Three protons and four neutrons in the 0h11/2 shell with a schematic force: bounds on the lowest I = 3/2, T = 1/2 level

Three protons and four neutrons occupy one j = 11/2 orbit, a finite basis of 24 states. In MeV,
H = −n₀ + n₁ + 3 n₃ − n₄ − 2 n₅ − n₇ + 2 n₈ + 3 n₉ − n₁₀ − n₁₁,
where n_J counts the pairs of angular momentum J = 0, …, 11 (isospin 1 for even J, 0 for odd). Bound E, the lowest of the 69 levels with total spin I = 3/2 and isospin T = 1/2.

Bounds are rounded outwards (lower ones down, upper ones up), and the certificate's collected terms down. Gaps and percentages come from the printed numbers.

⟨H⟩ depends only on the mean n_J ≥ 0, so minimizing it under any conditions that every state obeys bounds E from below. There are 7·6/2 = 21 pairs, so E ≥ 21·(−2) = −42. Written as a sum over pairs, T² fixes Y = n₀ + n₂ + n₄ + n₆ + n₈ + n₁₀ at T(T + 1)/2 + 3·7·5/8 = 27/2. Likewise I² fixes X = 2 n₁ + 6 n₂ + 12 n₃ + 20 n₄ + 30 n₅ + 42 n₆ + 56 n₇ + 72 n₈ + 90 n₉ + 110 n₁₀ + 132 n₁₁ at I(I + 1) + 7·5·j(j + 1) = 15/4 + 5005/4 = 1255. These sum rules give −28.50, at n₄ = 91/18, n₅ = 15/2 and n₁₀ = 76/9.

The square of the rank-k multipole operator (k = 2, …, 11) can't be negative. Recoupled into pairs, it is G_k = 7 + 2 Σ R_k(J) n_J ≥ 0, with R_k(J) = −12(−1)^J{11/2 11/2 J; 11/2 11/2 k} (a 6j symbol). The isovector one (k ≥ 1) is G′_k = 21 + 2 (Σ_(J even) − 3 Σ_(J odd)) R_k(J) n_J ≥ 0. The SO(5) quasi-spin Casimir gives n₀ = [(7 − v)(23 − v)/4 + t(t + 1) − 3/4]/12 at seniority v and reduced isospin t. State counting allows (v, t) = (3, 3/2), (3, 1/2), (5, 3/2), (5, 1/2) and (7, 1/2), with n₀ = 23/12, 5/3, 1, 3/4 and 0, so n₀ ≤ 23/12.

Of these 22 inequalities the minimum violates three. Each step imposes the violated one that raises the bound most. Only the closest runners-up are named, and bounds come from the unrounded minima.
1. G′₃ = 21 − (6006 n₀ − 14994 n₁ + 3198 n₂ − 3018 n₃ − 1058 n₄ + 7350 n₅ − 2730 n₆ + 5166 n₇ + 294 n₈ − 7074 n₉ + 2574 n₁₀ + 6534 n₁₁)/3003 is −2.81 there. Imposing G′₃ ≥ 0 gives E ≥ −27.31, at n₁ ≈ 0.398, n₄ ≈ 4.93, n₅ ≈ 7.10 and n₁₀ ≈ 8.57. In its place, G₇ (which was −1.2) would give −27.71 and G₄ (which was −11) would give no gain.
2. G₄ = 7 + (6006 n₀ + 4326 n₁ + 1614 n₂ − 1058 n₃ − 2593 n₄ − 2345 n₅ − 525 n₆ + 1659 n₇ + 2373 n₈ + 333 n₉ − 2871 n₁₀ + 1089 n₁₁)/3003 is −10.4 there. Imposing G₄ ≥ 0 gives E ≥ −24.14, at n₀ ≈ 2.85, n₁ ≈ 1.46, n₄ ≈ 1.12, n₅ ≈ 6.04 and n₁₀ ≈ 9.53. In its place, G₇ (which was −1.1) would give −26.64.
3. G₇ = 7 − (461890 n₀ + 100130 n₁ − 204782 n₂ − 132430 n₃ + 127585 n₄ + 135185 n₅ − 114855 n₆ − 107031 n₇ + 182055 n₈ − 102985 n₉ + 27775 n₁₀ − 3025 n₁₁)/230945 is −4.63 there. Imposing G₇ ≥ 0 gives E ≥ −23.27, at n₀ ≈ 1.79, n₁ ≈ 0.489, n₄ ≈ 3.80, n₅ ≈ 3.24, n₇ ≈ 3.77 and n₁₀ ≈ 7.91. In its place, n₀ ≤ 23/12 would give −23.78.
4. G₅ = 7 − (14586 n₀ + 8466 n₁ − 102 n₂ − 5950 n₃ − 5695 n₄ − 307 n₅ + 4953 n₆ + 4269 n₇ − 2445 n₈ − 5625 n₉ + 4851 n₁₀ − 1089 n₁₁)/7293 is −1.51 there. Imposing G₅ ≥ 0 gives E ≥ −23.26, at n₀ ≈ 1.71, n₁ ≈ 0.347, n₄ ≈ 4.55, n₅ ≈ 2.94, n₇ ≈ 3.63, n₁₀ ≈ 7.23 and n₁₁ ≈ 0.578.
Now all 22 hold. For a certificate, subtract the conditions with rounded multipliers, collect terms, and give all 21 pairs the lowest coefficient:
H ≥ H − 0.303 G′₃ − 0.374 G₄ − 0.18 G₇ − 0.00862 G₅ − 0.207 (Y − 27/2) − 0.00373 (X − 1255)
≥ −2.8257 − 0.9718 n₀ − 0.9711 n₁ − 0.2675 n₂ + 2.6722 n₃ − 0.9728 n₄ − 0.9733 n₅ − 0.6574 n₆ − 0.9727 n₇ + 1.3975 n₈ + 1.8221 n₉ − 0.9727 n₁₀ − 0.9724 n₁₁
≥ −2.8257 − 21·0.9733 ≥ −23.27. The unrounded certificate, which isn't printed, proves the stronger −23.26.
Leaving out one group at a time, the linear program falls to −26.64 without the even-rank G_k, to −24.14 without the G′_k and to −23.74 without the odd-rank G_k, and can spare seniority.

Trial states in this sector bound E from above. One of greatest G₂, with n_J ≈ 0.56, 0.75, 2.61, 1.37, 2.47, 0.71, 2.50, 0.97, 1.55, 0.67, 3.81, 3.03, gives E ≤ −2.29. The best I = 3/2, T = 1/2 vector in 5,215 determinants (1 s), with n_J ≈ 0.69, 0.41, 1.11, 0.51, 3.80, 1.59, 2.66, 1.82, 1.57, 0.75, 3.67, 2.42, gives E ≤ −8.22. The best vector's excess of 15.05 MeV over −23.27 comes from the certificate's terms (multiplier times value in the unrounded state), led by 2.3708·1.57 for n₈ (25%), 0.303·10.9 for G′₃ (22%), 2.7954·0.751 for n₉ (14%), 3.6455·0.511 for n₃ (12%) and 0.374·4.10 for G₄ (10%).

For O of the form a†a†a† (T1) or a†a†a (T2), the three-body terms of O†O + OO† ≥ 0 cancel, which leaves 61 matrix conditions on the n_J, of size ≤ 12. Step 4 violates 23, above all T2 at rank 5/2 and isospin 1/2. That one implies 8 n₀ + 18 n₁ + 29 n₂ + 28 n₃ + 11 n₄ + n₅ − 3 n₆ + 10 n₇ + 64 n₈ + 36 n₉ − 40 n₁₀ + 23 n₁₁ ≥ 0, where step 4 has −167, and this cut alone gives −22.86. With all 61, a minimum (uncertified) has n_J ≈ 0.92, 0.82, 1.78, 0.34, 5.06, 1.75, 1.29, 0.80, 0.00, 0.09, 4.44, 3.71.
conditions | E ≥ | gap | time
sum rules | −28.50 | 187% | <1 ms
linear program | −23.26 | 139% | 4 ms
+ T1 | −23.26 | 139% | 40 ms
+ T2 | −16.33 | 75% | 0.1 s
Gaps to the upper bound are shares of the 10.85 MeV of binding below 2.63, the mean energy of all T = 1/2 states. So −16.33 ≤ E ≤ −8.22 MeV, with the lower bound from the T2 row, whose own certificate isn't printed.

Nearby spins have these numbers of levels, two lower bounds and upper bound.
I | levels | linear program | + T1, T2 | E ≤
1/2 | 35 | −23.26 | −15.89 | −7.38
3/2 | 69 | −23.26 | −16.33 | −8.22
5/2 | 100 | −23.24 | −16.84 | −8.39
7/2 | 128 | −23.21 | −17.29 | −10.11
9/2 | 151 | −23.18 | −17.63 | −10.50
11/2 | 170 | −23.14 | −17.83 | −10.62
13/2 | 182 | −23.09 | −17.87 | −10.31
15/2 | 189 | −23.03 | −17.80 | −9.95
The lowest T = 1/2 level lies at or below −10.62. Run on all 30 possible spins, listed or not, the linear program excludes none. Adding T1 and T2 leaves I ≤ 43/2, the least bound among the rest being −10.45 at I = 45/2.